A particle in a polyomino of 21 squares

· · · · A B ·
· · · · · C ·
· · · D E F G
· H I J K L M
· N · O P · ·
Q R S T U · ·

A to U are unit squares. Bound the lowest eigenvalue λ of the continuum −∇² in the lettered region, with ψ = 0 on its walls. Which shared edges matter most to the lower bound?

Bounds are rounded outwards (lower ones down, upper ones up). Gaps and losses come from the printed bounds.

Enlarging the region lowers λ, so the enclosing 7×6 box gives λ ≥ π²(1/49 + 1/36) ≥ 0.4755. Rounding it into a disc of the same area 21 also lowers it (Faber–Krahn), so λ ≥ 2.4048²π/21 ≥ 0.8651. Along a wall-to-wall chord of length ℓ, the kinetic energy is at least π²/ℓ² per unit probability. Summed over the axis-parallel chords through a point, 1/ℓ² is 1/36 + 1/16 = 13/144 in J, K and L; 1/25 + 1/16 = 41/400 in T and U; 1/16 + 1/16 = 1/8 in D, E and F; 1/36 + 1/9 = 5/36 in H; 1/25 + 1/9 = 34/225 in R; 1/36 + 1/4 = 5/18 in M; and no less in A, B, C, G, I, N, O, P, Q and S. So λ ≥ 13π²/144 ≥ 0.8910.

The inscribed 4×2 rectangle DEFGJKLM gives λ ≤ 5π²/16 ≤ 3.085. A better trial state mixes the normalized ground states of four rectangles, each extended by zero: u₁ on DEFGJKLM (4×2, level 3.085), u₂ on DEJKOPTU (2×4, level 3.085), u₃ on HIJKLM (6×1, level 10.15) and u₄ on BCFL (1×4, level 10.49). Where they overlap, (∫uᵢuⱼ, ∫∇uᵢ·∇uⱼ) is (0.360, 0.445) for u₁u₂; (0.486, 1.34) for u₁u₃; (0.347, 0.430) for u₁u₄; (0.415, 0.370) for u₂u₃; (0.0876, 0.0782) for u₃u₄. These are rounded to the safe side, and ψ = 10u₁ + 10u₂ + u₃ + u₄ has ∫ψ² ≥ 299.1352 and ∫|∇ψ|² ≤ 769.5964, so λ ≤ 2.573.

Hersch's method gives each shared edge its own number p, and adds p∫ψ² over that edge to the energy on one side and −p∫ψ² on the other, which changes nothing in total. Each square then separates into intervals with these Robin coefficients at their ends (∞ at walls), and λ is at least the lowest square's level. The table gives each interval's two coefficients and its ground state, with rounded constants and coordinates measured within the square, and adds up the exact levels, each rounded down.

square | x ends: ground state | y ends: ground state | level ≥
A | (∞, −2.81): sinh(2.79x) | (∞, ∞): sin(πy) | −7.778 + 9.869 = 2.091
B | (2.81, ∞): sin(2.43(1−x)) | (−2.04, ∞): sinh(1.96(1−y)) | 5.899 − 3.845 = 2.054
C | (∞, ∞): sin(πx) | (−2.79, 2.04): cosh(2.79(1−y) + 0.93) | 9.869 − 7.803 = 2.066
D | (∞, −0.4): sin(1.26x) | (−0.84, ∞): sin(0.682(1−y)) | 1.598 + 0.464 = 2.062
E | (0.4, −0.01): cos(0.584x − 0.60) | (−0.35, ∞): sin(1.31(1−y)) | 0.340 + 1.715 = 2.055
F | (0.01, 1.3): cos(0.950x − 0.011) | (−0.14, 2.79): sin(1.07(1−y) + 0.37) | 0.902 + 1.152 = 2.054
G | (−1.3, ∞): sinh(0.978(1−x)) | (0.29, ∞): sin(1.74(1−y)) | −0.956 + 3.014 = 2.058
H | (∞, −2.01): sinh(1.93x) | (2.67, ∞): sin(2.41(1−y)) | −3.712 + 5.797 = 2.085
I | (2.01, −2.79): cosh(2.79x + 0.91) | (∞, ∞): sin(πy) | −7.804 + 9.869 = 2.065
J | (2.79, −0.33): sin(0.908x + 0.31) | (0.56, 0.84): cos(1.11y − 0.47) | 0.823 + 1.238 = 2.061
K | (0.33, 0.84): cos(1.01x − 0.32) | (0.84, 0.35): cos(1.02y − 0.69) | 1.019 + 1.039 = 2.058
L | (−0.84, 0.93): sinh(0.820(1−x) + 1.4) | (∞, 0.14): sin(1.66y) | −0.672 + 2.739 = 2.067
M | (−0.93, ∞): sin(0.455(1−x)) | (∞, −0.29): sin(1.36y) | 0.207 + 1.851 = 2.058
N | (∞, ∞): sin(πx) | (−1.98, −2.67): cosh(2.79y − 0.89) | 9.869 − 7.790 = 2.079
O | (∞, −0.11): sin(1.50x) | (0.81, −0.56): sinh(0.434y + 0.60) | 2.242 − 0.189 = 2.053
P | (0.11, ∞): sin(1.64(1−x)) | (1.07, −0.84): sinh(0.789y + 0.95) | 2.682 − 0.623 = 2.059
Q | (∞, −2.81): sinh(2.79x) | (∞, ∞): sin(πy) | −7.778 + 9.869 = 2.091
R | (2.81, −1.8): sinh(1.78x + 0.75) | (∞, 1.98): sin(2.28y) | −3.158 + 5.220 = 2.062
S | (1.8, −2.79): cosh(2.79x + 0.77) | (∞, ∞): sin(πy) | −7.810 + 9.869 = 2.059
T | (2.79, 0.09): sin(1.23x + 0.41) | (∞, −0.81): sin(0.741y) | 1.510 + 0.548 = 2.058
U | (−0.09, ∞): sin(1.51(1−x)) | (∞, −1.07): sinh(0.461y) | 2.284 − 0.213 = 2.071

Hence λ ≥ 2.053, set by O. Subdividing tightens this. Each row below uses the optimal p on its grid for the lower bound, and Rayleigh–Ritz with piecewise biquadratic functions for the upper one. Graded parts grow as 1:3:5:… from both ends.

parts per side | numbers p | functions | lower | upper | gap/upper | time
1 | 26 | 52 | 2.059 | 2.284 | 9.9% | 7 ms
2 equal | 136 | 272 | 2.134 | 2.259 | 5.5% | 20 ms
4 equal | 608 | 1216 | 2.190 | 2.249 | 2.6% | 60 ms
8 equal | 2560 | 5120 | 2.218 | 2.245 | 1.2% | 0.2 s
8 graded | 2560 | 5120 | 2.229 | 2.243 | 0.62% | 0.2 s
16 graded | 10496 | 20992 | 2.2379 | 2.2418 | 0.17% | 1.0 s

The certificate's 2.053 closes 86% of the gap between the chords' 0.8910 and the upper bound 2.2418.

The undivided squares give 2.059 with optimal p. Here one edge at a time is held at p = 0, a plain Neumann cut, and the others are re-optimized.

edge | size of its best p | λ ≥ | loss
I–J | 2.79 | 1.793 | 0.266
C–F | 2.79 | 1.842 | 0.217
K–L or K–P | 0.84 | 1.876 | 0.183
F–G | 1.30 | 1.958 | 0.101
D–J | 0.84 | 1.959 | 0.100
J–O | 0.56 | 1.998 | 0.061
E–K | 0.35 | 2.006 | 0.053
J–K | 0.33 | 2.011 | 0.048
P–U | 1.07 | 2.021 | 0.038
L–M | 0.93 | 2.028 | 0.031
O–T | 0.81 | 2.028 | 0.031
S–T | 2.79 | 2.032 | 0.027
D–E | 0.41 | 2.041 | 0.018
F–L | 0.13 | 2.055 | 0.004

No other edge costs more than the last row. The largest p, 2.82 at A–B (tied with one other), isn't the most needed: its two squares hold <0.1% of the best trial state, and those of I–J hold 16%.